Nucleation of superconductivity at a surface in a reversing magnetic field

The linearized Ginzburg–Landau operator H = −∂²/∂x² + (−i∂/∂y − A(x))² + V(x) acts in the continuum half-plane, with ∂ψ/∂x = 0 at x = 0. The field B = A′ is −1 for 0 < x < 2 and 1 for x > 2, and A(0) = 0. V is 0.5 for 0 < x < 2, and otherwise 0. Enclose E, the bottom of the spectrum.

Bounds are rounded outwards (lower ones down, upper ones up), and the least values of G and the parabolas' minima are rounded down. Gaps come from the printed numbers.

Here A = −x and x − 4 in turn. For ψ = e^(iky)f(x), the potential for f is (A − k)² + V, with lowest level E(k).

From above, take f = 10 + 3x − x² on 0 < x < 5, and 0 elsewhere.
x | ∫f² | ∫f′² | ∫Af² | ∫A²f²
0 to 2 | 4096/15 | 14/3 | −4324/15 | 41008/105
2 to 5 | 2061/10 | 57 | −909/4 | 11628/35
The best k is ⟨A⟩ ≈ −1.07586, with energy 0.1287 + 1.5084 − 1.1575 + 0.2849 (the last from V), so E ≤ 0.765.

At k = −1.1, for any continuous F, expanding ∫(f′ + Ff)² ≥ 0 bounds E(k) by the least of G = F′ − F² + (A + 1.1)² + V.
x | F | G | least
0 to 0.25 | −0.6x | 1.11 − 2.2x + 0.64x² | 0.600
0.25 to 0.5 | −0.1 − 0.2x | 1.5 − 2.24x + 0.96x² | 0.620
0.5 to 0.75 | −0.2 | 1.67 − 2.2x + x² | 0.582
0.75 to 1 | −0.29 + 0.12x | 1.7459 − 2.1304x + 0.9856x² | 0.601
1 to 1.25 | −0.29 + 0.12x | 1.7459 − 2.1304x + 0.9856x² | 0.594
1.25 to 1.5 | −0.24 + 0.08x | 1.7324 − 2.1616x + 0.9936x² | 0.582
1.5 to 1.75 | −0.06 − 0.04x | 1.6664 − 2.2048x + 0.9984x² | 0.605
1.75 to 2 | 0.43 − 0.32x | 1.2051 − 1.9248x + 0.8976x² | 0.585
2 to 2.25 | −0.61 + 0.2x | 8.2379 − 5.556x + 0.96x² | 0.596
2.25 to 2.5 | −1.15 + 0.44x | 7.5275 − 4.788x + 0.8064x² | 0.597
2.5 to 2.75 | −1.55 + 0.6x | 6.6075 − 3.94x + 0.64x² | 0.612
2.75 to 3 | −1.66 + 0.64x | 6.2944 − 3.6752x + 0.5904x² | 0.582
3 to 3.25 | −1.78 + 0.68x | 5.9216 − 3.3792x + 0.5376x² | 0.611
3.25 to 3.5 | −1.78 + 0.68x | 5.9216 − 3.3792x + 0.5376x² | 0.617
3.5 to 3.75 | −1.5 + 0.6x | 6.76 − 4x + 0.64x² | 0.600
3.75 to 4 | −0.9 + 0.44x | 8.04 − 5.008x + 0.8064x² | 0.600
above 4 | −3.14 + x | −0.4496 + 0.48x | 1.470
The boundary term has the right sign, as F(0) = 0 ≥ 0, so E(−1.1) ≥ 0.582, against an uncertified estimate of 0.718.

Outside −4.5 ≤ k ≤ 2.5, |A − k| ≥ 2.5 for 0 ≤ x ≤ 2. Any zero of A − k then has 2.5 magnetic lengths of uniform field on each side. Cut out with Neumann ends, that oscillator starts above 0.98|B|, and the potential is higher everywhere else, so E(k) ≥ 0.98. In between, E(k) − k² is a minimum of functions linear in k, so it's concave and lies above its chords. Fine step potentials bound E(k) at each node:
k | E(k) ≥ | parabola below E back to the last node (rounded) | its minimum
−4.5 | 9.704 | – | –
−1.7 | 0.913 | k² + 3.0604k + 3.2256 | 0.913 at −1.7
−1.2 | 0.721 | k² + 2.5160k + 2.3002 | 0.717 at −1.26
−1.11 | 0.718 | k² + 2.2767k + 2.0130 | 0.717 at −1.138
−1 | 0.725 | k² + 2.1736k + 1.8986 | 0.717 at −1.09
−0.6 | 0.833 | k² + 1.8700k + 1.5950 | 0.720 at −0.94
0 | 0.990 | k² + 0.8617k + 0.9900 | 0.804 at −0.43
0.6 | 0.999 | k² − 0.5850k + 0.9900 | 0.904 at 0.29
1.2 | 0.999 | k² − 1.8000k + 1.7190 | 0.909 at 0.90
1.8 | 0.999 | k² − 3.0000k + 3.1590 | 0.909 at 1.50
2.5 | 0.999 | k² − 4.3000k + 5.4990 | 0.876 at 2.15
The weakest stretch, −1.2 to −1.11, gives E ≥ 0.717.

Finite elements at k = −1.124 give E ≤ 0.718189. Adding nodes where the bound is weakest, with each E(k) bounded to five places:
nodes | weakest k | lower | gap/max abs(B) | seconds
2 | −0.38 | −7.3 | 8.0 | 0.6
4 | 1.25 | −0.6 | 1.3 | 1
7 | −0.63 | 0.59 | 0.13 | 2
11 | −1.14 | 0.71738 | 8.1e-4 | 2
15 | −1.12 | 0.718105 | 8.4e-5 | 3
With 15 nodes, the parabolas stay above the unrounded upper bound outside [−1.14, −1.11], so any minimizing k lies there.

At k = −1.124, ⟨x⟩ ≈ 2.07, ⟨(A − k)²⟩ ≈ 0.325 and E″ ≈ 1.0, and the regions hold 0.4586 and 0.5414 of the state (uncertified). The band dips at least 0.281 below the bulk Landau level 1.